Sharing the kinetic energy among the terms of a Coulomb, logarithmic and linear potential for bottom–charm mesons

In the continuum in three dimensions, H = −0.4∇² + V(r), in GeV and GeV⁻¹, for a reduced mass of 1.25, with V(r) = −0.25/r + 0.2 ln r + 0.1r. Bound the lowest level E for ℓ = 0, ℓ = 1 and ℓ = 3 by splitting H into three one-term problems. Errors, in brackets, are relative to the kinetic energy.

Bounds are rounded outwards (lower ones down, upper ones up), and the scaled levels ε are rounded down. Errors come from the printed numbers.

Give each term a share x of T = −0.4∇². The lowest level of a sum is at least the sum of the lowest levels, which by scaling are 0.15625ε/x for −0.25/r, 0.2[ε − ½ ln(0.5/x)] for 0.2 ln r and 0.4·0.25^(2/3) x^(1/3) ε for 0.1r. Each ε is the level for coefficients of unit size. It depends on λ, where the centrifugal term is (λ² − ¼)/r². For −1/r, ε = −1/(1 + 2λ)². Validated node counts bound ε from below in the other cases. The best shares make ⟨T⟩ equal in the pieces' own ground states. Next, λ²/r² can have its own shares y, so that a piece's kinetic part is proportional to x(−d²/dr² − 1/(4r²)) + yλ²/r², and its own λ is λ√(y/x). The best y make the pieces agree on ⟨1/r²⟩ too. Moments are uncertified, as is a piece's slack, which is its energy in the true state minus its lowest level. Errors are measured from the middle of the true level's interval.

For ℓ = 0, λ = 0.5, and the true level has 0.3168350 < E < 0.3168351, ⟨T⟩ ≈ 0.286 and ⟨1/r²⟩ ≈ 1.21. With ε = −0.25, 1.04433 and 2.3381, equal shares give −0.11719 + 0.16832 + 0.25734, or E ≥ 0.3084 (2.9%), and ⟨T⟩ ≈ 0.352, 0.300 and 0.257. Shares 0.369, 0.348 and 0.283 give −0.10586 + 0.17263 + 0.24368, or E ≥ 0.3104 (2.3%), with ⟨T⟩ ≈ 0.287, 0.287 and 0.287, and ⟨1/r²⟩ ≈ 1.43, 1.17 and 1.04. With both kinds of share:
term | x | y | own λ | ε | level | ⟨1/r²⟩ | share of slack
−0.25/r | 0.27 | 0.49 | 0.67358 | −0.181518 | −0.10505 | 1.23 | 57%
0.2 ln r | 0.38 | 0.311 | 0.45233 | 1.00482 | 0.17352 | 1.23 | 2%
0.1r | 0.35 | 0.199 | 0.37702 | 2.19773 | 0.24586 | 1.23 | 41%
This sums to E ≥ 0.3143 (0.89%), so y removes 61% of the error. The radial function exp(−½(r/b)²) has ⟨H⟩ ≈ 0.6/b² − 0.282095/b + 0.003649 + 0.2 ln b + 0.112838b. At b = 1.47 that is 0.2777 − 0.1919 + 0.0807 + 0.1659, so E ≤ 0.333 (5.7%). The radial function exp(−½(r/b)^1.4) has ⟨H⟩ ≈ 0.2864525/b² − 0.207207/b + 0.0730028 + 0.2 ln b + 0.1646476b. At b = 1 that is 0.2864525 − 0.2072070 + 0.0730028 + 0.1646476, so E ≤ 0.316896 (0.021%).

For ℓ = 1, λ = 1.5, and the true level has 0.65611300 < E < 0.65611301, ⟨T⟩ ≈ 0.292 and ⟨1/r²⟩ ≈ 0.215. With ε = −0.0625, 1.64114 and 3.36125, equal shares give −0.0293 + 0.2877 + 0.3700, or E ≥ 0.628 (9.6%), and ⟨T⟩ ≈ 0.0879, 0.300 and 0.370. Shares 0.183, 0.342 and 0.475 give −0.053364 + 0.290248 + 0.416312, or E ≥ 0.6531 (1.0%), with ⟨T⟩ ≈ 0.292, 0.292 and 0.292, and ⟨1/r²⟩ ≈ 0.243, 0.220 and 0.205. With both kinds of share:
term | x | y | own λ | ε | level | ⟨1/r²⟩
−0.25/r | 0.098 | 0.221 | 2.2525 | −0.0329967 | −0.052610 | 0.216
0.2 ln r | 0.32 | 0.353 | 1.5754 | 1.67456 | 0.290283 | 0.216
0.1r | 0.582 | 0.426 | 1.2833 | 3.15386 | 0.417994 | 0.216
This sums to E ≥ 0.65566 (0.16%), so y removes 85% of the error. The radial function r exp(−½(r/b)^1.5) has ⟨H⟩ ≈ 0.485933401/b² − 0.13539324/b + 0.139538353 + 0.2 ln b + 0.2159704b. At b = 1.29 that is 0.29200974 − 0.10495600 + 0.19046680 + 0.27860182, so E ≤ 0.6561224 (0.0032%).

For ℓ = 3, λ = 3.5, and the true level has 1.06057852 < E < 1.06057853, ⟨T⟩ ≈ 0.360 and ⟨1/r²⟩ ≈ 0.0597. With ε = −0.015625, 2.28414 and 5.05092, equal shares give −0.0073 + 0.4163 + 0.5559, or E ≥ 0.964 (27%), and ⟨T⟩ ≈ 0.0220, 0.300 and 0.556. Shares 0.0824, 0.278 and 0.6396 give −0.02963 + 0.39813 + 0.69081, or E ≥ 1.0593 (0.36%), with ⟨T⟩ ≈ 0.360, 0.360 and 0.360, and ⟨1/r²⟩ ≈ 0.0642, 0.0610 and 0.0588. With both kinds of share:
term | x | y | own λ | ε | level | ⟨1/r²⟩
−0.25/r | 0.036 | 0.0918 | 5.5891 | −0.00674281 | −0.0292657 | 0.0597
0.2 ln r | 0.23 | 0.289 | 3.9233 | 2.37987 | 0.3983211 | 0.0598
0.1r | 0.734 | 0.6192 | 3.2147 | 4.82873 | 0.6914354 | 0.0597
This sums to E ≥ 1.060490 (0.025%), so y removes 93% of the error. The radial function r³ exp(−½(r/b)^1.6) has ⟨H⟩ ≈ 0.91982968/b² − 0.09357559/b + 0.20446331 + 0.2 ln b + 0.28830788b. At b = 1.6 that is 0.35930847 − 0.05848474 + 0.29846404 + 0.46129261, so E ≤ 1.0605804 (0.00052%).